Is the ground state in a magnetic field rotationally symmetric?

(a) A particle in the plane has H = −∇² − BL + B²r²/4 + v, with L its angular momentum, B = 3 and v = r/4 + 1/r. Let E(m) be its lowest energy with L = m. Without a field the ground state has m = 0. Prove or refute that it still has.
(b) As in (a), with v = r/2 + 1/r.

Bounds are rounded outwards (lower ones down, upper ones up). Differences and percentages come from the rounded numbers as printed.

(a) For ψ = rᵐe^(imθ)f(r) with m ≥ 0, f is a radial function in 2m + 2 dimensions with V = v + B²r²/4 − mB, and E(−m) = E(m) + 2mB.

For m = 5, V = 9r²/4 + r/4 − 15 + 1/r. The state f = e^(−a²r²/2) has ⟨rⁿ⁺²⟩/⟨rⁿ⟩ = (n + 12)/(2a²) and ⟨r⟩ = 693√π/(512a), and kinetic energy 6a². So ⟨H⟩ = 6a² + 27/(2a²) + 693√π/(2048a) − 15 + 63√π·a/256, which has a minimum near a = 1.22, and a = 5/4 gives E(5) ≤ 75/8 + 216/25 + 693√π/2560 − 15 + 315√π/1024 < 4.05.

For m = 0, V = 9r²/4 + r/4 + 1/r. For real W(r), integrating ‖ψ′ + Wψ‖² by parts gives H = A†A + U, with A = d/dr + W and U = V + div W − W², where div W = W′ + W/r (it is enough to treat ψ that vanish near r = 0). As A†A ≥ 0, E(0) ≥ inf U, and a number lies under U if the difference can be written with no negative term. With W = ar, U = (9/4 − a²)r² + r/4 + 2a + 1/r, and inf U is largest near a = 1.29. For W = 4r/3,
  div W = 8/3 and W² = 16r²/9
  U = 17r²/36 + r/4 + 8/3 + 1/r
  r(U − 35/8) = 17r³/36 + r²/4 − 41r/24 + 1 = (r − 1)²(17r/36 + 7/36) + (r − 43/48)² + 7/2304 ≥ 0
so E(0) ≥ 35/8 > 4.37.

So the claim is false. Uncertified, the levels for m = 0 to 5 are 5.097, 4.337, 4.149, 4.073, 4.038 and 4.024. The proved E(0) − E(5) ≥ 4.37 − 4.05 = 0.32 is 30% of the numerical difference.

(b) For m = 3, V = 9r²/4 + r/2 − 9 + 1/r. The state f = e^(−a²r²/2) has ⟨rⁿ⁺²⟩/⟨rⁿ⟩ = (n + 8)/(2a²) and ⟨r⟩ = 35√π/(32a), and kinetic energy 4a². So ⟨H⟩ = 4a² + 9/a² + 35√π/(64a) − 9 + 5√π·a/16, which has a minimum near a = 1.23, and a = 5/4 gives E(3) ≤ 25/4 + 144/25 + 7√π/16 − 9 + 25√π/64 < 4.48.

For m = 0, V = 9r²/4 + r/2 + 1/r. With W = ar, U = (9/4 − a²)r² + r/2 + 2a + 1/r, and inf U is largest near a = 1.33. For W = 4r/3,
  div W = 8/3 and W² = 16r²/9
  U = 17r²/36 + r/2 + 8/3 + 1/r
  r(U − 23/5) = 17r³/36 + r²/2 − 29r/15 + 1 = (r − 4/5)²(17r/36 + 73/180) + (17/20)(r − 14/15)² ≥ 0
so E(0) ≥ 23/5 = 4.6.

So the claim is false. Uncertified, the levels for m = 0 to 5 are 5.308, 4.616, 4.491, 4.469, 4.483 and 4.512. The proved E(0) − E(3) ≥ 4.6 − 4.48 = 0.12 is 14% of the numerical difference.